Making a bootstrap see the offset charge of a loop of four Josephson junctions

Superconducting islands 1, 2 and 3 and the ground, 0, are joined by the junctions 1–0 (area 0.75), 1–2, 2–3 and 3–0 (two pairs at a time). A junction of the default area, 1, has capacitance C and Josephson energy 0.25, in units of e²/2C. H = 4(n − g)ᵀc⁻¹(n − g) + V, where c is the capacitance matrix in units of C, nⱼ = −i ∂/∂φⱼ counts Cooper pairs, with no cut-off, the offset charges are g = (0.5, 0.5, 0.25), and
  V = −0.1875 cos φ₁ − 0.25 cos(φ₁ − φ₂) − 0.25 cos(φ₂ − φ₃) − 0.25 cos 2φ₃.
Bound the ground energy E₀.

Bounds, including those on the charging energy, ε and the shift, are rounded outwards (lower ones down, upper ones up). Gaps and percentages come from the printed numbers.

Here c = [1.75, −1, 0; −1, 2, −1; 0, −1, 2], so the charging energy at g = 0 is (48n₁² + 64n₁n₂ + 32n₁n₃ + 56n₂² + 56n₂n₃ + 40n₃²)/13. With the offsets it is (96n₁² + 128n₁n₂ + 64n₁n₃ + 112n₂² + 112n₂n₃ + 80n₃² − 176n₁ − 204n₂ − 128n₃ + 111)/26. With uⱼ = exp(iφⱼ), n − g has the same commutators as n, so squares alone can't prove more than the ground energy at g = 0. But charges are integers, which makes each of these products P nonnegative:
  n₁(n₁ − 1), n₂(n₂ − 1), n₃(n₃ − 1), (n₁ + n₂ − 1)(n₁ + n₂ − 2), (n₁ + n₃)(n₁ + n₃ − 1), (n₂ + n₃)(n₂ + n₃ − 1), (n₁ − n₃)(n₁ − n₃ − 1), (n₁ − n₂)(n₁ − n₂ − 1), (n₂ − n₃)(n₂ − n₃ − 1), (n₁ + n₂ + n₃ − 1)(n₁ + n₂ + n₃ − 2)

Subtracting
  1.2n₁(n₁ − 1) + 0.9n₂(n₂ − 1) + 0.4n₃(n₃ − 1) + 0.3(n₂ + n₃)(n₂ + n₃ − 1) + 0.5(n₁ + n₂ + n₃ − 1)(n₁ + n₂ + n₃ − 2)
leaves the charging energy (259n₁² + 510n₁n₂ + 190n₁n₃ + 339n₂² + 352n₂n₃ + 244n₃² − 529n₁ − 669n₂ − 354n₃ + 425)/130, which is at least 0.7048 for all real n. Its offset can only raise the energy, so E₀ ≥ 0.7048 + min ε, where ε is the local energy of any exp F under (259n₁² + 510n₁n₂ + 190n₁n₃ + 339n₂² + 352n₂n₃ + 244n₃²)/130 + V. Take
  F = 0.08 cos φ₁ + 0.29 cos(φ₁ − φ₂) + 0.12 cos(φ₂ − φ₃) + 0.03 cos 2φ₃
  ∂₁F = −0.08 sin φ₁ − 0.29 sin(φ₁ − φ₂)
  ∂₂F = 0.29 sin(φ₁ − φ₂) − 0.12 sin(φ₂ − φ₃)
  ∂₃F = 0.12 sin(φ₂ − φ₃) − 0.06 sin 2φ₃
  ε = (−33158 − 18275 cos φ₁ − 464 cos φ₂ + 4144 cos 2φ₁ − 522 cos(φ₁ − φ₃) − 34900 cos(φ₁ − φ₂) − 2448 cos(φ₂ + φ₃) − 23900 cos(φ₂ − φ₃) − 16100 cos 2φ₃ + 464 cos(2φ₁ − φ₂) + 7680 cos(φ₁ + φ₂ − φ₃) + 2280 cos(φ₁ + 2φ₃) − 2280 cos(φ₁ − 2φ₃) − 7680 cos(φ₁ − φ₂ + φ₃) + 18502 cos(2φ₁ − 2φ₂) − 7047 cos(φ₁ − φ₂ + 2φ₃) + 7047 cos(φ₁ − φ₂ − 2φ₃) + 522 cos(φ₁ − 2φ₂ + φ₃) + 8316 cos(2φ₂ − 2φ₃) + 2448 cos(φ₂ − 3φ₃) + 2196 cos 4φ₃)/650000
A sum of squares proves ε ≥ −0.18, so E₀ ≥ 0.5248. On the charge states (−1, 2, 0), (0, 0, 1), (0, 1, 0), (0, 2, −1), (1, 0, 0), (1, 1, 0),
  H = [167/26, 0, −0.125, 0, 0, 0; 0, 63/26, −0.125, 0, 0, 0; −0.125, −0.125, 19/26, −0.125, −0.125, −0.09375; 0, 0, −0.125, 135/26, 0, 0; 0, 0, −0.125, 0, 31/26, 0; 0, 0, −0.09375, 0, 0, 67/26],
and the vector (0.02, 0.07, 1, 0.03, 0.24, 0.05) gives E₀ ≤ 0.6806.

Level L imposes ⟨O†O⟩ ≥ 0 on products of up to L of V's exponentials, or up to L − 1 and one charge, and ⟨O†PO⟩ ≥ 0 on products of up to L − 1. The duals are checked exactly. The gap is the distance to the best upper bound, relative to the shift E₀(g) − E₀(0) ≈ 0.703.

L | free moments | lower bound without P | with P | gap | seconds
1 | 41 | −0.07 | 0.55 | 0.18 | 0.06
2 | 468 | −0.02762 | 0.67456 | 6.3×10⁻⁴ | 15

A trial state with all |nⱼ| ≤ 9 gives E₀ ≤ 0.67500. At g = 0, the last bound without P and a similar trial state put E₀(0) in [−0.02762, −0.02756], so the shift lies in [0.70212, 0.70262].

kept at level 2 (selected cases) | lower bound | part of the full gain
no P | −0.0277 | 0%
only ⟨P⟩ ≥ 0 | 0.6413 | 95.3%
only single islands' P | 0.6703 | 99.4%
only P = n₁(n₁ − 1) | 0.4992 | 75.0%
only P = n₂(n₂ − 1) | 0.4233 | 64.2%
only P = n₃(n₃ − 1) | 0.0960 | 17.6%
only P = (n₁ + n₂ − 1)(n₁ + n₂ − 2) | −0.0277 | 0%
only P = (n₁ + n₃)(n₁ + n₃ − 1) | 0.0382 | 9.4%
only P = (n₂ + n₃)(n₂ + n₃ − 1) | 0.0960 | 17.6%
only P = (n₁ + n₂ + n₃ − 1)(n₁ + n₂ + n₃ − 2) | 0.1146 | 20.3%
everything | 0.6745 | 100%

The last optimum without P has ⟨n⟩ = g, and its least ⟨P⟩ is ⟨n₁(n₁ − 1)⟩ = −0.25, which no integer charge allows.

As the first offset varies, with the products P shifted to follow it:

g₁ | E₀, from level 2 and a trial state
0 | [0.67456, 0.67500]
0.2 | [0.46656, 0.46686]
0.4 | [0.53676, 0.53710]
0.6 | [0.86874, 0.86966]
0.8 | [1.0703, 1.0766]